Weighted cluster bounds for the t–J model on the chain at n = 1/2

Spin-½ electrons move on an infinite one-dimensional lattice, and the operators c are projected so that no site is doubly occupied. The bonds are j–(j+1). Each site has two bonds.

  H = Σ_bonds [−t T_ij + J(S_i·S_j − (1/4) n_i n_j)],

with T_ij = Σ_σ (c†_iσ c_jσ + h.c.), n_i = n_i↑ + n_i↓ and S_i the spin at i. Here t = 1 and J = 2. There are n = 1/2 electrons per site, and e is the ground-state energy per site. How well do clusters of 2 to 10 sites bound e from below?

Bounds are rounded outwards (lower ones down, upper ones up), and a tiny safety margin can shift even round values. Unless stated otherwise, gaps and percentages come from the printed numbers.

Single bonds. First write H as a sum of two-site operators h.
  1 per cell: h = −T_12 + 2 S_1·S_2 − 0.5 n_1 n_2. With N = 0 to 2 electrons the lowest levels are 0, −1 and −2.
A bond holds N = 1 on average, and that level lies on the levels' lower convex hull, so e ≥ −1.

Upper bounds come from trial states. Uncorrelated sites, filled at random, have energy −0.125. A Fermi sea with one fixed spin direction on each site (a net spin of 0.25 per site) gives e ≤ −0.6366. Matrix-product states of bond dimension 16, 40 and 100 give e ≤ −0.9011, −0.9031 and −0.9035. A gap is the distance from a lower bound to −0.9035, relative to the energy −0.125 + 0.9035 = 0.7785 gained over the uncorrelated sites.

Anderson's clusters. Averaging a ground state over the lattice's symmetries keeps its energy and gives equivalent terms equal means. So if a cluster operator h has the same total coefficient, for each type of term, as one cell of H − μ Σ n_i, then e − 0.5μ = ⟨h⟩, which is at least the lowest level λ of h over all sectors of particle number and Sᶻ. Each bound has its own best μ, and a cluster's means refer to a mixture of the lowest states of h with the right density. The table gives the lower bound on e when each total is shared equally, and when the shares are optimized.
row | sites | bonds | largest sector | equal weights | optimized | gap | seconds
(a) | 0 1 2 | 2 | 6 | −1.0366 | −1.0001 | 12% | <0.1
(b) | 0 1 2 3 | 3 | 12 | −1.0592 | −1.0001 | 12% | <0.1
(c) | 0 1 2 3 4 | 4 | 30 | −0.9856 | −0.9458 | 5.4% | <0.1
(d) | 0 1 2 3 4 5 | 5 | 90 | −0.9682 | −0.9301 | 3.4% | 0.1
(e) | 0 1 2 3 4 5 6 | 6 | 210 | −0.9668 | −0.9264 | 2.9% | 0.2
(f) | 0 1 2 3 4 5 6 7 | 7 | 560 | −0.9714 | −0.9264 | 2.9% | 0.6
(g) | 0 1 2 3 4 5 6 7 8 | 8 | 1680 | −0.9529 | −0.9185 | 1.9% | 0.8
(h) | 0 1 2 3 4 5 6 7 8 9 | 9 | 4200 | −0.9461 | −0.9148 | 1.5% | 6
With equal weights (b) and (f) each lose to some smaller cluster. Optimized, (c) with 5 sites beats every equal-weight row.

Number the sites as listed, from 1. Row (c) has bonds 12 23 34 45. Its optimized weights, at μ = −1.41, round to
  h = −0.37(T_12 + T_45)/2 − 0.63(T_23 + T_34)/2 + 0.78(S_1·S_2 + S_4·S_5)/2 + 1.22(S_2·S_3 + S_3·S_4)/2 − 0.14(n_1 n_2 + n_4 n_5)/2 − 0.36(n_2 n_3 + n_3 n_4)/2 + 0.2(n_1 + n_5)/2 + 0.72(n_2 + n_4)/2 + 0.49 n_3.
With 0, 1, 2, … electrons the lowest levels are about 0.00, −0.12, −0.241, −0.241, −0.225, −0.03. The proved minimum gives e ≥ −0.2410 − 1.41 × 0.5 = −0.9460. A separate certificate, not shown, has less rounded coefficients, and its own minimum over all particle numbers gives −0.9458.

Row (d) has bonds 12 23 34 45 56. Its optimized weights, at μ = −1.498, round to
  h = −0.233(T_12 + T_56)/2 − 0.479(T_23 + T_45)/2 − 0.288 T_34 + 0.504(S_1·S_2 + S_5·S_6)/2 + 0.94(S_2·S_3 + S_4·S_5)/2 + 0.556 S_3·S_4 − 0.111(n_1 n_2 + n_5 n_6)/2 − 0.243(n_2 n_3 + n_4 n_5)/2 − 0.146 n_3 n_4 + 0.168(n_1 + n_6)/2 + 0.539(n_2 + n_5)/2 + 0.791(n_3 + n_4)/2.
The levels are about 0.00, −0.09, −0.181, −0.181, −0.181, −0.09, 0.05. The proved minimum gives e ≥ −0.1812 − 1.498 × 0.5 = −0.9302. A separate certificate with less rounded coefficients gives −0.9301.

Row (g) has bonds 12 23 34 45 56 67 78 89. In its certificate, at μ = −1.43, h is the sum over rows of the coefficient times the average of the operators.
operators | equal share | mean at equal shares (uncertified) | optimized coefficient, rounded
T_ij, total −1:
  T_12, T_89 | 1/4 | 0.56 | −0.083
  T_23, T_78 | 1/4 | 0.58 | −0.196
  T_34, T_67 | 1/4 | 0.56 | −0.318
  T_45, T_56 | 1/4 | 0.54 | −0.403
S_i·S_j, total 2:
  S_1·S_2, S_8·S_9 | 1/4 | −0.06 | 0.171
  S_2·S_3, S_7·S_8 | 1/4 | −0.19 | 0.39
  S_3·S_4, S_6·S_7 | 1/4 | −0.17 | 0.638
  S_4·S_5, S_5·S_6 | 1/4 | −0.14 | 0.801
n_i n_j, total −0.5:
  n_1 n_2, n_8 n_9 | 1/4 | 0.08 | −0.041
  n_2 n_3, n_7 n_8 | 1/4 | 0.29 | −0.103
  n_3 n_4, n_6 n_7 | 1/4 | 0.30 | −0.157
  n_4 n_5, n_5 n_6 | 1/4 | 0.26 | −0.199
n_i, total 1.43:
  n_1, n_9 | 2/9 | 0.25 | 0.045
  n_2, n_8 | 2/9 | 0.55 | 0.195
  n_3, n_7 | 2/9 | 0.62 | 0.373
  n_4, n_6 | 2/9 | 0.57 | 0.524
  n_5 | 1/9 | 0.53 | 0.293
The levels are about 0.00, −0.08, −0.155, −0.180, −0.203, −0.203, −0.200, −0.164, −0.10, 0.03. The proved minimum gives e ≥ −0.2035 − 1.43 × 0.5 = −0.9185. Equal weights let ⟨n_3⟩ exceed ⟨n_1⟩ by 0.37, and the optimum brings both to about 0.50.

Reweighting (g) gains 0.0344, or 70% of its gap at equal weights. By the unrounded bounds of separate runs, reweighting only n_i gives 70% of that gain, only n_i n_j gives 32%, only S_i·S_j gives 22% and only T_ij gives 1%. Reweighting all but n_i gives 78%, all but n_i n_j gives 99%, all but S_i·S_j gives 82% and all but T_ij gives 89%.

The gap 0.0150 of (g) splits among the terms of H by the difference of their uncertified means:
term | coefficient per site | mean in the bound | in the best trial state | part of the gap
T_ij | −1 | 0.5913 | 0.5784 | 0.0129
S_i·S_j | 2 | −0.1157 | −0.1137 | 0.0040
n_i n_j | −0.5 | 0.1915 | 0.1953 | −0.0019

Result: −0.9148 ≤ e ≤ −0.9035, a gap of 1.5%. The lower bound comes from row (h), by a separate certificate that is not shown. The best mean-field energy found, −0.6366, is too high by 0.2669 to 0.2782.